Bounds on the magnetization curve of the spin-1 Heisenberg antiferromagnet on a bond-depleted simple cubic lattice, J = (3/4, 1, 1/2, 1)

Spins 1 sit on an infinite simple cubic lattice with 1/4 of its bonds removed. Its 3D cell has four sites (A1, A2, B1, B2), and B1(1,1,0) is B1 shifted by (1,1,0) cells. Each cell's nine bonds form four symmetry classes:
class 1, J₁ = 3/4: A1–B1, A1–B1(1,1,0), A2–B2, A2–B2(−1,−1,0) (making chains)
class 2, J₂ = 1: A1–B1(0,1,0), A2–B2(0,−1,0) (making dimers)
class 3, J₃ = 1/2: A1–B2, A2–B1 (making dimers)
class 4, J₄ = 1: A1–A2(0,0,−1) (making dimers)
H = Σ J Sᵢ·Sⱼ − h Σ Sᶻᵢ counts each bond once, with ħ = 1. Bound the ground-state energy per site e at every h ≥ 0, and the field h* at which all spins become polarized.

Decimal bounds and ranges are rounded outwards (lower ends down, upper ends up). Gaps come from the rounded bounds.

Let c₁, c₂, c₃, c₄ be the mean of ⟨S·S⟩ over each class, and m that of ⟨Sᶻ⟩, which by site letter is m = (1/2)m(A) + (1/2)m(B). Then e = (3/4)c₁ + (1/2)c₂ + (1/4)c₃ + (1/4)c₄ − hm. A piece with total spin T has Tᶻ ≤ T, so any rising line under its levels, plotted against T, is an operator inequality in Tᶻ. Averaged over the piece's symmetry copies, it holds for these means in any state. S₁, S₂, … are a piece's spins as listed, and a sum of spins shares its letter with its quantum number.

The bond A1–B1 has levels −2, −1, 1 at T = 0, 1, 2, so c₁ ≥ max[−2, m(A) + m(B) − 2, 2m(A) + 2m(B) − 3].
The bond A1–B1(0,1,0) likewise gives c₂ ≥ max[−2, m(A) + m(B) − 2, 2m(A) + 2m(B) − 3].
The bond A1–B2 likewise gives c₃ ≥ max[−2, m(A) + m(B) − 2, 2m(A) + 2m(B) − 3].
The bond A1–A2(0,0,−1) likewise gives c₄ ≥ max[−2, 2m(A) − 2, 4m(A) − 3].
(a) On the three-arm star {A1, B1, B1(0,1,0), B1(1,1,0)}, K = S₂+S₃+S₄ and T = S₁+K give S₁·K = (1/2)T(T+1) − (1/2)K(K+1) − 1. Its lowest level for each T is −2, −3, −4, −1, 3 at T = 0, 1, 2, 3, 4, and Tᶻ averages to m(A) + 3m(B). So
  2c₁ + c₂ ≥ max[−4, 3m(A) + 9m(B) − 10, 4m(A) + 12m(B) − 13].
(b) On the square {A1, A2(0,1,0), B2, B1(0,1,0)} (opposite corners first), K = S₁+S₂, L = S₃+S₄ and T = K+L give K·L = (1/2)T(T+1) − (1/2)L(L+1) − (1/2)K(K+1). Its lowest level for each T is −6, −5, −3, 0, 4 at T = 0, 1, 2, 3, 4, and Tᶻ averages to 2m(A) + 2m(B). So
  2c₂ + 2c₃ ≥ max[−6, 2m(A) + 2m(B) − 6, 4m(A) + 4m(B) − 7, 6m(A) + 6m(B) − 9, 8m(A) + 8m(B) − 12].
(c) On the four-arm star {A1, B1, A2(0,0,−1), B1(0,1,0), B1(1,1,0)}, K = S₂+S₃+S₄+S₅ and T = S₁+K give S₁·K = (1/2)T(T+1) − (1/2)K(K+1) − 1. Its lowest level for each T is −2, −3, −4, −5, −1, 4 at T = 0, 1, 2, 3, 4, 5, and Tᶻ averages to 2m(A) + 3m(B). So
  2c₁ + c₂ + c₄ ≥ max[−5, 8m(A) + 12m(B) − 17, 10m(A) + 15m(B) − 21].
(d) On the two-arm star {A1, B1, B1(1,1,0)}, K = S₂+S₃ and T = S₁+K give S₁·K = (1/2)T(T+1) − (1/2)K(K+1) − 1. Its lowest level for each T is −2, −3, −1, 2 at T = 0, 1, 2, 3, and Tᶻ averages to m(A) + 2m(B). So
  2c₁ ≥ max[−3, 2m(A) + 4m(B) − 5, 3m(A) + 6m(B) − 7].

Minimizing e under these, with c₁ ≤ 1, c₂ ≤ 1, c₃ ≤ 1, c₄ ≤ 1, |m(A)| ≤ 1 and |m(B)| ≤ 1, gives a broken line:
h | optimal c₁, c₂, c₃, c₄ | optimal m(A), m(B) | e ≥
0 to 1/2 | −3/2, −1, −2, −1 | −1, 1 | −19/8
1/2 to 3/2 | −3/2, −1, −3/2, −1 | 0, 1/2 | −9/4 − (1/4)h
3/2 to 4 | −6/5, −6/5, −7/10, −7/5 | 3/10, 1/2 | −81/40 − (2/5)h
4 to 11/2 | −1, −1, −1/2, −1 | 1/2, 1/2 | −13/8 − (1/2)h
11/2 to 41/6 | −1/2, −1/2, −1/4, −1 | 1/2, 3/4 | −15/16 − (5/8)h
41/6 to 22/3 | 0, 0, 0, −1/3 | 2/3, 5/6 | −1/12 − (3/4)h
above 22/3 | 1, 1, 1, 1 | 1, 1 | 7/4 − h
As e is concave in h, and its slope is at least −1, only the corners need proof, each by a positive combination of the inequalities. For example:
  h = 0: e = (1/8)c₃ + (1/8)(2c₁ + c₂) + (1/8)(c₂ + c₃) + (1/4)(2c₁ + c₂ + c₄) ≥ −1/4 − 1/2 − 3/8 − 5/4 = −19/8
  h = 4: e = (1/4)(c₁ − m(A) − m(B)) + (1/4)(c₂ − m(A) − m(B)) + (1/4)(c₄ − 2m(A)) + (1/4)(c₂ + c₃ − 2m(A) − 2m(B)) + (1/2)(c₁ − m(A) − 2m(B)) ≥ −1/2 − 1/2 − 1/2 − 7/8 − 5/4 = −29/8
  h = 22/3: e = (1/12)(c₁ − 2m(A) − 2m(B)) + (1/2)(c₂ − 2m(A) − 2m(B)) + (1/4)(c₃ − 2m(A) − 2m(B)) + (1/4)(c₄ − 4m(A)) + (1/3)(2c₁ − 3m(A) − 6m(B)) ≥ −1/4 − 3/2 − 3/4 − 3/4 − 7/3 = −67/12

Trial states give upper bounds. In the cone state the spins have azimuth 0° at A1, 0° at A2, 180° at B1, 180° at B2, advancing by 0°, 0° and 180° per cell along the axes, and one polar angle θ. So e ≤ −(7/4) sin²θ + (7/4) cos²θ − h cos θ, which is least at cos θ = (1/7)h, up to 1.
State 1 has all spins up: c₁ = 1, c₂ = 1, c₃ = 1, c₄ = 1 and m = 1, so e ≤ 7/4 − h.

The pieces are added one at a time below. Gaps are relative to 1.750, the size of the trial energy at h = 0. The last column is what the inequalities allow once e is at most the trial energy, before that is rounded.
h | e ≥ from bonds | with (a) | with (b) | with (c) | with (d) | e ≤ | gap | m over its saturated value
0 | −3.500 | −2.750 | −2.625 | −2.375 | −2.375 | −1.750 (cone) | 36% | ≤ 0.47
2 | −3.500 | −3.167 | −3.042 | −2.842 | −2.825 | −2.035 (cone) | 45% | ≤ 0.66
4 | −4.000 | −3.834 | −3.709 | −3.709 | −3.625 | −2.892 (cone) | 42% | 0.14 to 0.81
6 | −5.000 | −4.834 | −4.709 | −4.709 | −4.688 | −4.321 (cone) | 21% | 0.37 to 0.95

Above h = 22/3 the lower bound equals the polarized state's energy, so h* ≤ 22/3. The cone is lower than that state up to h = 7. Small tilts εu, with u = 4, 4, −3, −3 on A1, A2, B1, B2 and reversed with each step along the third axis, do better. As Σ(uᵢ − uⱼ)² is 196, 98, 98 and 64 by class, they change a cell's energy by ε²/2 times hΣSᵢuᵢ² − ΣJSᵢSⱼ(uᵢ − uⱼ)² = 50h − 358, which is negative for h < 179/25. So 7.160 ≤ h* ≤ 7.334.